Two strictly correlated electrons in a dot of 12 squares

In the continuous plane, the density ρ is constant on unit squares, listed with their lowest corners: A (3,0) 0.25, B (3,1) 0.2, C (1,2) 0.2, D (2,2) 0.05, E (3,2) 0.1, F (0,3) 0.15, G (1,3) 0.25, H (2,3) 0.15, J (3,3) 0.05, K (1,4) 0.2, L (2,4) 0.25, M (3,4) 0.15. Pairs at distance d repel with w = 1/√(d² + 1). V is the least mean repulsion of any plan, a joint distribution of the 2 positions with density ρ.

Bounds on V are rounded outwards (lower ones down, upper ones up), and the constant κ is rounded up. Gaps come from the printed numbers.

With ∫rρ = (4.8, 6.1) and ∫r²ρ ≈ 36.03, the mean d² of a pair is at most 2(36.03 − 60.25/2) ≈ 11.8, which would need a fixed centre of mass. As w is falling and convex in d², V ≥ 0.279.

A plan on cell centres becomes a continuous one, with the same distances, when all particles slide together across their cells. This one gives V ≤ 0.336:
probability | cells | d² | repulsion, rounded
0.1 | AG | 13 | 0.267
0.15 | AH | 10 | 0.302
0.1 | BG | 8 | 0.333
0.05 | BK | 13 | 0.267
0.05 | BL | 10 | 0.302
0.2 | CL | 5 | 0.408
0.05 | DK | 5 | 0.408
0.1 | EK | 8 | 0.333
0.05 | FJ | 9 | 0.316
0.1 | FM | 10 | 0.302
0.05 | GM | 5 | 0.408

For a lower bound, take any plan and round each coordinate up or down at random, independently and without bias, to a mesh of spacing h. That adds a variance of h²/6 on average, so if w″ ≤ κ the repulsion rises by at most κh²/6 for each pair and axis, or κh²/3 in all. Here w″ peaks at d² = 1.5, and κ = 0.203 suffices. Whatever the plan, each cell's weight goes equally to its corners, giving node occupations m. So for any potential u on the nodes, the rounded plan costs at least the mesh bound, Σmu + min(repulsion − Σu), minimized over all their configurations. For h = 1, with an optimal u rounded:
y = 0, x = 3, 4: m = 0.0625, 0.0625; u = 0.02, 0
y = 1, x = 3, 4: m = 0.1125, 0.1125; u = 0.086, 0.052
y = 2, x = 1, 2, 3, 4: m = 0.05, 0.0625, 0.0875, 0.075; u = 0.123, 0.167, 0.152, 0.09
y = 3, x = 0, 1, 2, 3, 4: m = 0.0375, 0.15, 0.1625, 0.0875, 0.0375; u = 0.092, 0.198, 0.273, 0.218, 0.124
y = 4, x = 0, 1, 2, 3, 4: m = 0.0375, 0.15, 0.2125, 0.15, 0.05; u = 0.09, 0.184, 0.222, 0.216, 0.109
y = 5, x = 1, 2, 3, 4: m = 0.05, 0.1125, 0.1, 0.0375; u = 0.121, 0.156, 0.141, 0.066
Rounded down, Σmu is 0.3108 and the minimum is −0.0068, with particles at (2, 2) and (2, 5).

Finer meshes, with upper bounds from sliding plans across cells of side h (the best of which stands for V in gap/V), give
h | nodes | mesh bound | κh²/3, rounded up | V ≥ | V ≤ | gap/V | time
1 | 22 | 0.304 | 0.068 | 0.236 | 0.336 | 32% | 0.01 s
1/2 | 67 | 0.3113 | 0.0170 | 0.2943 | 0.3188 | 7.8% | 0.01 s
1/3 | 136 | 0.3129 | 0.0076 | 0.3053 | 0.3165 | 3.6% | 0.03 s
1/4 | 229 | 0.3136 | 0.0043 | 0.3093 | 0.3157 | 2.0% | 0.07 s
1/6 | 487 | 0.31412 | 0.00188 | 0.31224 | 0.31501 | 0.88% | 0.3 s
1/8 | 841 | 0.31429 | 0.00106 | 0.31323 | 0.31480 | 0.50% | 0.8 s

Averages over the finest plan (uncertified):
one electron in | its partner's position | distance
A, around (3.5, 0.5) | (2.1, 3.8) | 3.6
B, around (3.5, 1.5) | (1.6, 4.2) | 3.4
C, around (1.5, 2.5) | (2.9, 4.6) | 2.6
D, around (2.5, 2.5) | (1.7, 4.9) | 2.6
E, around (3.5, 2.5) | (1.1, 4.0) | 3.0
F, around (0.5, 3.5) | (3.1, 3.4) | 2.7
G, around (1.5, 3.5) | (3.8, 2.1) | 3.2
H, around (2.5, 3.5) | (2.0, 1.8) | 3.1
J, around (3.5, 3.5) | (0.8, 3.4) | 2.8
K, around (1.5, 4.5) | (3.2, 1.9) | 3.2
L, around (2.5, 4.5) | (2.2, 1.7) | 3.0
M, around (3.5, 4.5) | (1.4, 3.0) | 2.7